Hydrogen in a spherical cavity with a screening cloud: local-energy bounds

In atomic units, H = −½∇² − 1/r + 0.3 − 0.004r² acts in the 3D continuum region r < 5, with ψ = 0 at r = 5. The terms after the first two are the potential of a uniform cloud of charge −1 that fills the ball. Bound E, the lowest level with ℓ = 1, from both sides. Levels are counted within that sector.

Bounds, including intermediate ones, are rounded outwards (lower ones down, upper ones up). Gaps and shortfalls come from the printed numbers.

The terms 0.3 − 0.004r² are at least 0.2. Removing the wall at r = 5 lowers every level, to the Coulomb level n = 1 + 1 = 2, so E ≥ −1²/(2·2²) + 0.2 = 0.07500. A share 0.56 of the kinetic energy holds −1/r above its level n = 2, −0.125/0.56. The other 0.44 sees the empty cavity, whose lowest level exceeds 0.4038, so E ≥ 0.44·0.4038 − 0.125/0.56 + 0.2 ≥ 0.1544. The tangent 1/r ≤ (27/32)/r² + 8/27 turns the empty cavity's Bessel order 3/2 into 3/4. That function's first positive zero exceeds 3.491, so E ≥ 3.491²/50 − 8/27 + 0.2 ≥ 0.1474.

Put r = 5x and write the radial function as r f(x). On 0 < x < 1,
  Hf = [−x f″ − 4f′ − (10 − 15x + 5x³)f]/(50x).
The boundary condition is f(1) = 0. If f > 0 inside, E lies between the extremes of the local energy e = Hf/f (Barta). For e to stay finite, f needs f′(0) = −(5/2)f(0) (the cusp) and f″(1) = −4f′(1).

For f = a₀ + a₁x + a₂x² + a₃x³ that means 5a₀ + 2a₁ = 0, a₀ + a₁ + a₂ + a₃ = 0 and 2a₁ + 5a₂ + 9a₃ = 0, so f = 8 − 20x + 17x² − 5x³ = (1 − x)(8 − 12x + 5x²). Then e = (30 − 46x + 7x² + 12x³ − 5x⁴)/(80 − 120x + 50x²), which is least at x = 1 and greatest at x = 0, so −0.2 ≤ E ≤ 0.375.

Degree 5 allows:
  f = (1 − x)(144 − 216x + 162x² − 78x³ + 17x⁴) = 144 − 360x + 378x² − 240x³ + 95x⁴ − 17x⁵,
  f′ = −360 + 756x − 720x² + 380x³ − 85x⁴,
  f″ = 756 − 1440x + 1140x² − 340x³,
  50x·Hf = 1980x − 4860x² + 4690x³ − 2070x⁴ − 295x⁵ + 945x⁶ − 475x⁷ + 85x⁸,
  e = (396 − 576x + 362x² − 52x³ − 111x⁴ + 78x⁵ − 17x⁶)/(1440 − 2160x + 1620x² − 780x³ + 170x⁴).
Expand both polynomials in x^j(1 − x)^(6 − j):
j | numerator | denominator | ratio
0 | 396 | 1440 | 0.27500
1 | 1800 | 6480 | 0.27778
2 | 3422 | 12420 | 0.27552
3 | 3556 | 12900 | 0.27566
4 | 2085 | 7550 | 0.27616
5 | 644 | 2320 | 0.27759
6 | 80 | 290 | 0.27586
The denominators are positive, so f has no other zero and e is a weighted mean of the ratios. Rows 0 and 1 prove 0.27500 ≤ E ≤ 0.27778. Subdivision sharpens that to 0.27500 ≤ E ≤ 0.27661, with e least at x = 0.

Degree 9 does better:
  f = (1 − x)(7462 − 11193x + 8349x² − 3742x³ + 90x⁴ + 1049x⁵ − 752x⁶ + 288x⁷ − 49x⁸) = 7462 − 18655x + 19542x² − 12091x³ + 3832x⁴ + 959x⁵ − 1801x⁶ + 1040x⁷ − 337x⁸ + 49x⁹,
  f′ = −18655 + 39084x − 36273x² + 15328x³ + 4795x⁴ − 10806x⁵ + 7280x⁶ − 2696x⁷ + 441x⁸,
  f″ = 39084 − 72546x + 45984x² + 19180x³ − 54030x⁴ + 43680x⁵ − 18872x⁶ + 3528x⁷,
  50x·Hf = 103060x − 257607x² + 269434x³ − 164770x⁴ + 47434x⁵ + 20050x⁶ − 26919x⁷ + 8883x⁸ + 3460x⁹ − 4465x¹⁰ + 1685x¹¹ − 245x¹²,
  e = (103060 − 154547x + 114887x² − 49883x³ − 2449x⁴ + 17601x⁵ − 9318x⁶ − 435x⁷ + 3025x⁸ − 1440x⁹ + 245x¹⁰)/(373100 − 559650x + 417450x² − 187100x³ + 4500x⁴ + 52450x⁵ − 37600x⁶ + 14400x⁷ − 2450x⁸).
Expand both polynomials in x^j(1 − x)^(10 − j):
j | numerator | denominator | ratio
0 | 103060 | 373100 | 0.2762262
1 | 876053 | 3171350 | 0.2762398
2 | 3361664 | 12170100 | 0.2762232
3 | 7672721 | 27777100 | 0.2762247
4 | 11525858 | 41723800 | 0.2762418
5 | 11887234 | 43032850 | 0.2762363
6 | 8507815 | 30800250 | 0.2762255
7 | 4162342 | 15068600 | 0.2762262
8 | 1328388 | 4808750 | 0.2762439
9 | 248936 | 901200 | 0.2762273
10 | 20746 | 75100 | 0.2762450
Rows 2 and 10, rounded outwards, prove 0.2762232 ≤ E ≤ 0.2762451.

The next level in the sector is Δ ≈ 0.697 higher. Polynomials fitted to flatten e about a numerical solution's energy, checked exactly, give:
degree | lower | upper | gap/Δ | seconds
5 | 0.2756 | 0.2768 | 0.0017 | 0.007
7 | 0.27613 | 0.27633 | 2.9e-4 | 0.01
9 | 0.2762313 | 0.2762329 | 2.3e-6 | 0.01
11 | 0.276232111 | 0.276232131 | 2.9e-8 | 0.02

At E ≈ 0.27623 the eigenfunction's series begins 1 − 2.5x + 2.62x² − 1.62x³ + 0.511x⁴ + 0.137x⁵, and f/7462 begins 1 − 2.5x + 2.62x² − 1.62x³ + 0.514x⁴ + 0.129x⁵. The printed f of degree 9 has ⟨r⟩ ≈ 2.694, against 2.694 for the eigenfunction (both uncertified). Its bounds are 3.1e-5 Δ apart, while its mean energy agrees with E to 1e-8 Δ. The comparison bounds fall short of the best upper bound by 0.29 Δ (free atom), 0.17 Δ (shared kinetic energy) and 0.18 Δ (inverse-square tangent).

The sector's lowest level of H + gr² is concave in g, with slope ⟨r²⟩. Local-energy bounds put it above 0.284158 at g = 0.001, above 0.268247 at g = −0.001 and below 0.276233 at g = 0. The two chords give 7.925 ≤ ⟨r²⟩ ≤ 7.986.